Choosing N-representability conditions beyond P, Q and G: 5 electrons in 8 orbitals of ScH(CO)⁻

ScH(CO)⁻, linear at the metal. It lies along z. Bond lengths in Å: Sc–H 1.78; Sc–C 2.02; C–O 1.15. We keep 5 electrons in 8 localized ROHF/def2-SVP orbitals of the quartet, and freeze the other 32. Filled in the mean field: 1 = σ(Sc–H). Half filled: 2 = sd(Sc), 3 = dyz(Sc) − py(C) + py(O), 4 = dxz(Sc) − px(C) + px(O). Empty: 5 = σ*(H–Sc–C), 6 = outer s(Sc), 7 = outer hybrid(Sc), 8 = outer hybrid′(Sc). Outer orbitals lie beyond the valence shells.

H = Σ h_pq E_pq + ½ Σ (pq|rs)(E_pq E_rs − δ_qr E_ps), where E_pq = a_p†a_q + b_p†b_q, and a and b annihilate up and down electrons. Our bounds are for this finite model, defined by these rounded integrals, with h_pq = h_qp, (pq|rs) = (qp|rs) = (rs|pq) and all others zero. Repulsion integrals under 8 were replaced by their mean field. All energies are in millihartree.
h11 = −1337, h22 = −935, h33 = −934, h44 = −934, h55 = −882, h66 = −532, h77 = −795, h88 = −795, h12 = 78, h15 = −10, h16 = 75, h25 = −138, h26 = 117, h38 = −57, h47 = −57, h56 = 17
(11|11) = 521, (11|22) = 227, (11|33) = 185, (11|44) = 185, (11|55) = 341, (11|66) = 163, (11|77) = 226, (11|88) = 226, (22|22) = 249, (22|33) = 243, (22|44) = 243, (22|55) = 297, (22|66) = 167, (22|77) = 242, (22|88) = 242, (33|33) = 336, (33|44) = 311, (33|55) = 310, (33|66) = 173, (33|77) = 247, (33|88) = 262, (44|44) = 336, (44|55) = 310, (44|66) = 173, (44|77) = 262, (44|88) = 247, (55|55) = 475, (55|66) = 186, (55|77) = 278, (55|88) = 278, (66|66) = 136, (66|77) = 167, (66|88) = 167, (77|77) = 267, (77|88) = 238, (88|88) = 267
(12|12) = 12, (15|15) = 52, (17|17) = 10, (18|18) = 10, (23|23) = 16, (24|24) = 16, (25|25) = 47, (26|26) = 19, (27|27) = 40, (28|28) = 40, (34|34) = 13, (36|36) = 8, (38|38) = 32, (46|46) = 8, (47|47) = 32, (78|78) = 13
(11|12) = −54, (11|15) = 81, (11|16) = −30, (11|25) = 19, (11|26) = −16, (11|56) = 8, (22|12) = −9, (22|15) = −18, (22|16) = −16, (22|25) = 46, (22|26) = −43, (22|56) = 12, (33|12) = −8, (33|15) = −26, (33|16) = −14, (33|25) = 42, (33|26) = −52, (33|38) = 35, (33|47) = 36, (33|56) = 28, (44|12) = −8, (44|15) = −26, (44|16) = −14, (44|25) = 42, (44|26) = −52, (44|38) = 36, (44|47) = 35, (44|56) = 28, (55|12) = −37, (55|15) = −16, (55|16) = −28, (55|25) = 101, (55|26) = −53, (55|38) = 22, (55|47) = 22, (55|56) = 24, (66|25) = 14, (66|26) = −18, (66|56) = 8, (77|15) = −15, (77|16) = −15, (77|25) = 31, (77|26) = −42, (77|38) = 10, (77|56) = 17, (88|15) = −15, (88|16) = −15, (88|25) = 31, (88|26) = −42, (88|47) = 10, (88|56) = 17
(12|15) = −12, (15|25) = −26, (15|26) = 9, (17|27) = 13, (18|28) = 13, (23|28) = −22, (23|36) = −10, (23|68) = 8, (24|27) = −22, (24|46) = −10, (24|67) = 8, (25|26) = −14, (27|46) = 11, (27|57) = −8, (27|67) = −13, (28|36) = 11, (28|58) = −8, (28|68) = −13, (34|78) = 8, (38|47) = 25, (38|56) = 8, (47|56) = 8

How cheaply can we bound the energy E of the lowest quartet to within 0.1? The variational 2-RDM (two-electron reduced density matrix) lower bound, or bootstrap, is a semidefinite program. Its unknowns are the one- and two-body moments (expectation values), and it minimizes ⟨H⟩ under conditions that the true state meets. The moments that it finds, the minimizer, need not be those of any state. They can be taken real, and averaged over spin rotations and the changes of orbitals' signs that leave H unchanged. For an open shell, averaging over rotations makes the program smaller but the bound weaker. We start with the sum rules ⟨N⟩ = 5, ⟨E_pq N⟩ = 5⟨E_pq⟩ and ⟨S²⟩ = 15/4, and with ⟨O†O⟩ ≥ 0 for every O that removes two electrons (the P condition), adds two (Q) or moves one (G). At each step we try further conditions, going on to larger ones, up to a limit, if none gains much. We shortlist them by their results, and from that list keep the cheapest that meets the target, or else the cheapest that gains at least half as much as the best.

For orbital 1, say, n1 = E11, m1 = 2 − n1, q1 = n1 − 1, S1 is its spin, and z1, s1 and d1 project on zero, single and double occupation. A configuration lists the number of electrons in each orbital. The upper bound comes from a trial state, here the lowest quartet eigenvector, at −3028.940. Its main configurations, with their weights rounded down, are 21110000 98.4%, 21000011 0.73%, 01112000 0.14%, 20100110 0.10%, 20010101 0.10%, 10112000 0.06%. Numbers are computed in floating point unless they are called proved. Proved bounds are rounded outwards. Unproved energies and gains can be off by 1 in their last digit, as we round them so that they add up. Working uses the printed numbers, an expectation value given without working uses the unrounded moments, and a 0 may be a small number rounded.

Step 1. P, Q and G give −3031.889, which leaves a gap of 2.949. We show a few of the moments, rounded, in units of 10⁻⁴. We mostly pick ones that differ a lot from the trial state's, or that a test below depends on.
moment | meaning | trial state | minimizer
d8 | outer hybrid′(Sc) doubly occupied | 6 | 54
m1n5 | holes in σ(Sc–H) times electrons in σ*(H–Sc–C) | 86 | 159
m1n7 | holes in σ(Sc–H) times electrons in outer hybrid(Sc) | 16 | 167
m1n8 | holes in σ(Sc–H) times electrons in outer hybrid′(Sc) | 16 | 167
S2·S8 | spin correlation of sd(Sc) and outer hybrid′(Sc) | 20 | 28
E51² | a pair from σ(Sc–H) to σ*(H–Sc–C) | −762 | −989
E83E74 | electrons from orbital 3 to outer hybrid′(Sc) and from orbital 4 to outer hybrid(Sc) | −855 | −1101
Against the trial state, the minimizer changes the terms of H that move no electrons by +3.96. Among the others, it saves most on moving two electrons from orbitals 3 and 4 to outer hybrid(Sc) and outer hybrid′(Sc) (−1.23), then a pair from σ(Sc–H) to σ*(H–Sc–C) (−1.18), then two electrons from σ(Sc–H) and sd(Sc) to outer hybrid(Sc) (−0.76).

Erdahl's T1 condition is ⟨O†O + OO†⟩ ≥ 0 for any sum O of products of three annihilators. The three-body terms cancel. T2 is like T1, but for products of a creator followed by two annihilators. The negative eigenvalues of the whole T1 matrix, over spin orbitals, add up to −346 in those units, with most weight on products of the orbitals 178 (29%), 125 (12%), 157 (10%) and 158 (10%). Those of T2 add up to −3333, led by 7†78 (3%), 8†78 (3%), 7†47 (3%) and 8†38 (3%).

To find the numbered tests, we scan thousands of simple inequalities at the minimizer, and pick a few that it breaks, favouring short ones with a large estimated gain. For contrast, we sometimes add one that it meets.

(1) An odd number of electrons in σ(Sc–H), σ*(H–Sc–C) and outer hybrid′(Sc) leaves a net spin. With Y = m1 − n5 − n8 + 1 and T = S1 + S5 − S8, Y + 2Tz is odd, so its square is at least 1, and averaging over rotations gives 3Y² + 4T² ≥ 3.
⟨Y²⟩ = ⟨1 + 3 m1 − n5 − n8 + 2 z1 + 2 d5 + 2 d8 − 2 m1n5 − 2 m1n8 + 2 n5n8⟩ = 10000 + 3(144) − 93 − 150 + 2(45) + 2(37) + 2(54) − 2(159) − 2(167) + 2(57) = 9923
⟨T²⟩ = ⟨¾ s1 + ¾ s5 + ¾ s8 + 2 S1·S5 − 2 S1·S8 − 2 S5·S8⟩ = ¾(54) + ¾(19) + ¾(43) + 2(−8) − 2(18) − 2(2) = 31
⟨3Y² + 4T² − 3⟩ = 3(9923) + 4(31) − 30000 = −107, which is impossible. The trial state gives 145.

(2) The spin of sd(Sc) can couple to outer hybrid′(Sc) only while that holds one electron, and S2·S8 is −¾ in a singlet and ¼ in a triplet. So S2·S8 ≤ ¼ s8.
⟨¼ s8 − S2·S8⟩ = ¼(43) − 28 = −17.25, which is impossible. The trial state gives 3.2. Mixing in 17.25/20.45 ≈ 84% of the trial state would repair it, so alone it can close at most that much of the gap.

T2′ extends T2 by letting each of its two squares add its own single annihilators, on any of the same orbitals, to O. Braces limit O to some orbitals. Three sets in braces give the orbitals for each of O's three factors. Doublet or quartet limits O to that spin. We can ask that a few orbitals have a positive reduced density matrix, with only the electron numbers and spins that the other orbitals can complete. Its higher moments are new unknowns, shared with any other condition on those orbitals.
A condition's cost is its number of Lagrange multipliers: one for an equation or inequality, and r(r + 1)/2 for each spin block with r rows, which makes 6304 for P, Q and G. Its least eigenvalue is that of its matrix at the current minimizer, in the moments' units, with a row for each distinct product of operators. Its gain is the rise in the bound when we add it and solve again. A density matrix has a row for each allowed state. Higher moments are chosen to make the least eigenvalue as large as possible, even where kept conditions share them.
To search for good orbitals for a type of condition, we estimate the gains of many choices, solve with up to three of the most promising, and list the best. Other candidates may just take the orbitals of a numbered test. In all we solve with 13 conditions, and list 8.
condition | cost | least eigenvalue | gain
(2) alone | 1 | – | 0.048
density matrix of {2,8} | 14 | −8.8 | 0.048
T2 on {2,5} | 39 | −12 | 0.053
density matrix of {1,5,8} | 77 | −2.6 | 0.068
T2′ on {2,5} | 81 | −13 | 0.057
T1 on {1,2,5,7} | 220 | −17 | 0.118
quartet T2 on {1,2,5,6} | 300 | −5.2 | 0.066
T2 on {3,4,7,8}†{1}{3,4,7,8} | 664 | −39 | 0.359
We keep T2 on {3,4,7,8}†{1}{3,4,7,8}, and the gap falls to 2.590.

Step 2.
moment | meaning | trial state | minimizer
d5 | σ*(H–Sc–C) doubly occupied | 22 | 38
m1 | holes in σ(Sc–H) | 66 | 129
m1q3 | holes in σ(Sc–H) times excess electrons in orbital 3 | −1 | −84
S4·S5 | spin correlation of orbital 4 and σ*(H–Sc–C) | 1 | 14
E51² | a pair from σ(Sc–H) to σ*(H–Sc–C) | −762 | −999

The negative eigenvalues of T1 add up to −188, led by 125 (23%), 122 (17%), 157 (15%) and 158 (15%). Those of T2 add up to −2182, led by 7†47 (2%), 8†38 (2%), 1†12 (2%) and 7†37 (2%).

(3) W = S1·S5 − 3 S4·S5 vanishes unless σ*(H–Sc–C) has an unpaired electron. If only orbital 1 has one too, W ≥ −¾, and if only 4 has, W ≥ −¾. If both have, W is −½ in the quartet and ½ ± ½√13 in the doublets. So, rounding down, W ≥ −(11/8) s5.
⟨(11/8) s5 + S1·S5 − 3 S4·S5⟩ = (11/8)(22) + (−8) − 3(14) = −19.75, which is impossible. The trial state gives 8.8. So alone it can close at most 19.75/28.55 ≈ 69% of the gap.

(4) While σ*(H–Sc–C) holds one electron, the other orbitals have spin 1 or 2, to make 3/2 in all. Then S5·S = ½(S² + S5² − (S − S5)²) is 5/4 or −¾. So S5·S ≤ (5/4) s5.
⟨S5·S⟩ = ⟨¾ s5 + S1·S5 + S2·S5 + S3·S5 + S4·S5 + S5·S6 + S5·S7 + S5·S8⟩ = ¾(22) + (−8) + 12 + 14 + 14 + (−1) + 6 + 6 = 59.5
⟨(5/4) s5 − S5·S⟩ = (5/4)(22) − 59.5 = −32, which is impossible. The trial state gives 10.2. So alone it can close at most 32/42.2 ≈ 76% of the gap.

We solve with 28 conditions, and list 12. From a long list like this one we also drop some at random, but never the best of all.
condition | cost | least eigenvalue | gain
(3) alone | 1 | – | 0.008
(4) alone | 1 | – | 0.085
(4) for every choice of orbitals | 8 | – | 0.179
T1 on {1,2,5,7} | 220 | −13 | 0.095
T2 on {1,5,6}†{2,5}{1,2,5,6} | 786 | −25 | 0.212
T1 on {2,5}{1,2,7,8}{2,6,7,8} | 997 | −24 | 0.211
T1 on {2,5,6}{1,2,5,7,8}{1,5,6,7,8} | 2143 | −31 | 0.414
T2 on {3,4,5,8}†{2,5}{1,2,5,6,8} | 2486 | −20 | 0.315
T1 on {1,2,5,6,7,8} | 2695 | −31 | 0.418
T1 on {1,2,4,5,6,7,8} | 6958 | −31 | 0.438
T2 on {3,4,5,7,8}†{1,2,5,7}{2,5,6,7,8} | 14575 | −24 | 0.665
all of T1 | 15792 | −31 | 0.469
We keep T1 on {2,5,6}{1,2,5,7,8}{1,5,6,7,8}, and the gap falls to 2.176.

Step 3.
moment | meaning | trial state | minimizer
m1 | holes in σ(Sc–H) | 66 | 140
m1n7 | holes in σ(Sc–H) times electrons in outer hybrid(Sc) | 16 | 101
S3·S5 | spin correlation of orbital 3 and σ*(H–Sc–C) | 1 | 12
S4·S5 | spin correlation of orbital 4 and σ*(H–Sc–C) | 1 | 12
E51² | a pair from σ(Sc–H) to σ*(H–Sc–C) | −762 | −944

The negative eigenvalues of T1 add up to −27, led by 122 (20%), 115 (16%), 157 (13%) and 158 (13%). Those of T2 add up to −1965, led by 7†78 (3%), 8†78 (3%), 7†47 (3%) and 8†38 (3%).

(5) Let T = S1 + S2 + S5 + S6, the spin of σ(Sc–H), sd(Sc), σ*(H–Sc–C) and outer s(Sc), and R = S − T. They must couple to spin 3/2, so T·S = ½(S² + T² − R²) is 0 if T² = 0, and otherwise has these ranges: T² = ¾, −¾ to 5/4; T² = 2, −3/2 to 5/2; T² = 15/4, −9/4 to 15/4; T² = 6, −3 to 9/2. So 1 + 2 T² − 2 T·S ≥ 0.
⟨T·R⟩ = ⟨S1·S3 + S1·S4 + S1·S7 + S1·S8 + S2·S3 + S2·S4 + S2·S7 + S2·S8 + S3·S5 + S4·S5 + S5·S7 + S5·S8 + S3·S6 + S4·S6 + S6·S7 + S6·S8⟩ = 15 + 15 + 5 + 5 + 2467 + 2467 + 19 + 19 + 12 + 12 + 3 + 3 + 9 + 9 + 6 + 6 = 5072
With T·S = T² + T·R, ⟨1 + 2 T² − 2 T·S⟩ = ⟨1 − 2 T·R⟩ = 10000 − 2(5072) = −144, which is impossible. The trial state gives 0.1.

We solve with 7 conditions, and list 6.
condition | cost | least eigenvalue | gain
(5) alone | 1 | – | 0.465
density matrix of {1,2,5,6} | 438 | −0.95 | 0.465
T2 on {3,4,5,7,8}†{1,2,5,7}{2,5,6,7,8} | 14575 | −22 | 0.457
all of T1 | 15792 | −3.3 | 0.055
T2 on {1,2,3,4,7,8}†{1,2,7,8}{3,4,6,7,8} | 28689 | −27 | 0.724
T2′ on {2,3,4,6,7,8} | 30201 | −32 | 0.681
The last addition has cut the gain of all of T1 from 0.469 to 0.055. We keep (5) alone, and the gap falls to 1.711.

Step 4.
moment | meaning | trial state | minimizer
d5 | σ*(H–Sc–C) doubly occupied | 22 | 32
m1 | holes in σ(Sc–H) | 66 | 130
m1q3 | holes in σ(Sc–H) times excess electrons in orbital 3 | −1 | −69
S2·S5 | spin correlation of sd(Sc) and σ*(H–Sc–C) | 0 | 10
E51² | a pair from σ(Sc–H) to σ*(H–Sc–C) | −762 | −930
Against the trial state, the minimizer changes the terms of H that move no electrons by +2.90. Among the others, it saves most on moving a pair from σ(Sc–H) to σ*(H–Sc–C) (−0.87), then two electrons from σ(Sc–H) and sd(Sc) to outer hybrid(Sc) (−0.51), then two electrons from σ(Sc–H) and sd(Sc) to outer hybrid′(Sc) (−0.51).

The negative eigenvalues of T1 add up to −28, led by 116 (23%), 115 (19%), 122 (11%) and 157 (8%). Those of T2 add up to −1500, led by 7†47 (3%), 8†38 (3%), 7†37 (2%) and 8†48 (2%).

(6) The spin of sd(Sc) can couple to σ*(H–Sc–C) only while that holds one electron. So S2·S5 ≤ ¼ s5.
⟨¼ s5 − S2·S5⟩ = ¼(17) − 10 = −5.75, which is impossible. The trial state gives 3.

We solve with 6 conditions, and list 4.
condition | cost | least eigenvalue | gain
density matrix of {2,5} | 14 | −3.9 | 0.075
density matrix of {1,2,5,6} | 438 | −0.81 | 0.411
T1 on {1,2,4,5,6,7,8} | 6958 | −2.1 | 0.008
T2 on {1,2,3,5,6} | 9150 | −16 | 0.312
We keep the density matrix of {1,2,5,6}, and the gap falls to 1.300.

Step 5.
moment | meaning | trial state | minimizer
m1 | holes in σ(Sc–H) | 66 | 114
m1q3 | holes in σ(Sc–H) times excess electrons in orbital 3 | −1 | −61
m1q4 | holes in σ(Sc–H) times excess electrons in orbital 4 | −1 | −61
E51² | a pair from σ(Sc–H) to σ*(H–Sc–C) | −762 | −884
E71E72 | electrons from σ(Sc–H) to outer hybrid(Sc) and from sd(Sc) to outer hybrid(Sc) | −231 | −398

The negative eigenvalues of T1 add up to −22, led by 122 (16%), 157 (15%), 158 (15%) and 116 (9%). Those of T2 add up to −1262, led by 7†47 (2%), 8†38 (2%), 7†22 (2%) and 8†22 (2%).

(7) X = n6 − q4 takes integer values, so X² ≥ X.
⟨X⟩ = ⟨n6 − q4⟩ = 48 − (−97) = 145
⟨X²⟩ = ⟨1 + n6 − s4 + 2 d6 − 2 q4n6⟩ = 10000 + 48 − 9902 + 2(0) − 2(−6) = 158
⟨½X(X − 1)⟩ = ½(158) − ½(145) = 6.5, so it holds. The trial state gives 12.2.

We solve with 5 conditions, and list 4.
condition | cost | least eigenvalue | gain
density matrix of {3,4,7,8} | 438 | −0.43 | 0.126
T2 on {1,2,3,5,6} | 9150 | −12 | 0.051
T1 on {1,2,3,4,5}{1,2,3,4,6}{2,3,4,5,6,7,8} | 10866 | −2.7 | 0.006
T2 on {1,3,4,5,7,8} | 27531 | −12 | 0.225
We keep the density matrix of {3,4,7,8}, and the gap falls to 1.174.

Step 6.
moment | meaning | trial state | minimizer
m1 | holes in σ(Sc–H) | 66 | 109
m1q3 | holes in σ(Sc–H) times excess electrons in orbital 3 | −1 | −70
m1q4 | holes in σ(Sc–H) times excess electrons in orbital 4 | −1 | −70
E51² | a pair from σ(Sc–H) to σ*(H–Sc–C) | −762 | −889
E71E72 | electrons from σ(Sc–H) to outer hybrid(Sc) and from sd(Sc) to outer hybrid(Sc) | −231 | −374

The negative eigenvalues of T2 add up to −1039, led by 7†22 (2%), 8†22 (2%), 3†18 (2%) and 4†17 (2%).

The stability condition is ⟨[O†, [H, O]]⟩ ≥ 0 for every combination O of the E_pq, which keeps N and S and so can't lower the energy.
We solve with 6 conditions, and list 5.
condition | cost | least eigenvalue | gain
density matrix of {1,5,7,8} | 438 | −0.74 | 0.246
stability condition | 2080 | – | 0.000
T2 on {2,5,6,7,8}†{1,2,3,5}{1,5,7,8} | 12015 | −6.1 | 0.084
T2 on {1,3,4,5,7,8} | 27531 | −6.4 | 0.110
T2′ on {1,2,5,6,7,8} | 30201 | −22 | 0.657
We keep T2′ on {1,2,5,6,7,8}, and the gap falls to 0.517.

Step 7.
moment | meaning | trial state | minimizer
m1 | holes in σ(Sc–H) | 66 | 88
m1n7 | holes in σ(Sc–H) times electrons in outer hybrid(Sc) | 16 | 53
m1n8 | holes in σ(Sc–H) times electrons in outer hybrid′(Sc) | 16 | 53
E71E72 | electrons from σ(Sc–H) to outer hybrid(Sc) and from sd(Sc) to outer hybrid(Sc) | −231 | −296
E83E74 | electrons from orbital 3 to outer hybrid′(Sc) and from orbital 4 to outer hybrid(Sc) | −855 | −908
Against the trial state, the minimizer changes the terms of H that move no electrons by +0.91. Among the others, it saves most on moving two electrons from orbitals 3 and 4 to outer hybrid(Sc) and outer hybrid′(Sc) (−0.26), then two electrons from σ(Sc–H) and sd(Sc) to outer hybrid(Sc) (−0.17), then two electrons from σ(Sc–H) and sd(Sc) to outer hybrid′(Sc) (−0.17).

The negative eigenvalues of T2 add up to −413, led by 5†35 (5%), 5†45 (5%), 7†22 (3%) and 8†22 (3%).

We solve with 6 conditions, and list 5.
condition | cost | least eigenvalue | gain
density matrix of {1,5,7,8} | 438 | −0.07 | 0.008
density matrix of {1,3,4,5} | 438 | −0.40 | 0.005
stability condition | 2080 | – | 0.000
T2 on {2,3,4,6,7,8} | 27531 | −4.6 | 0.083
T2′ on {2,3,4,6,7,8} | 30201 | −6.6 | 0.128
We keep T2 on {2,3,4,6,7,8}, and the gap falls to 0.434.

In one more step we solve with 4 conditions, but the one that we would keep narrows the gap by only 7%. We stop without it.

These seven additions cost 61416, and fall short of the target. Leaving out each addition in turn would lose 0.000, 0.001, 0.108, 0.057, 0.048, 0.523 and 0.083. For comparison, P, Q and G would leave 2.384 with all of T1 at a cost of 15792, or 0.153 with all of T2′ at a cost of 164856.

For the member of the multiplet with Sz = S, which S₊ annihilates, instead of the average over rotations, P, Q and G alone would cost 18200 and leave an energy gap of 0.900.

For the conditions that we kept, the Lagrange multipliers write H as a constant plus terms with nonnegative expectation values (a sum-of-squares certificate, too long to print). Rounding them and the trial state, checking in exact arithmetic and rounding the result outwards proves −3029.375 ≤ E ≤ −3028.940.
Evaluating the certificate in the trial state shows where the remaining gap is, rounded so as to add up: 0.038 in P, 0.001 in Q, 0.137 in G, 0.001 in T1 on {2,5,6}{1,2,5,7,8}{1,5,6,7,8}, 0.007 in the density matrix of {1,2,5,6}, 0.010 in the density matrix of {3,4,7,8}, 0.194 in T2′ on {1,2,5,6,7,8} and 0.046 in T2 on {2,3,4,6,7,8}. The other conditions have under 0.001 each.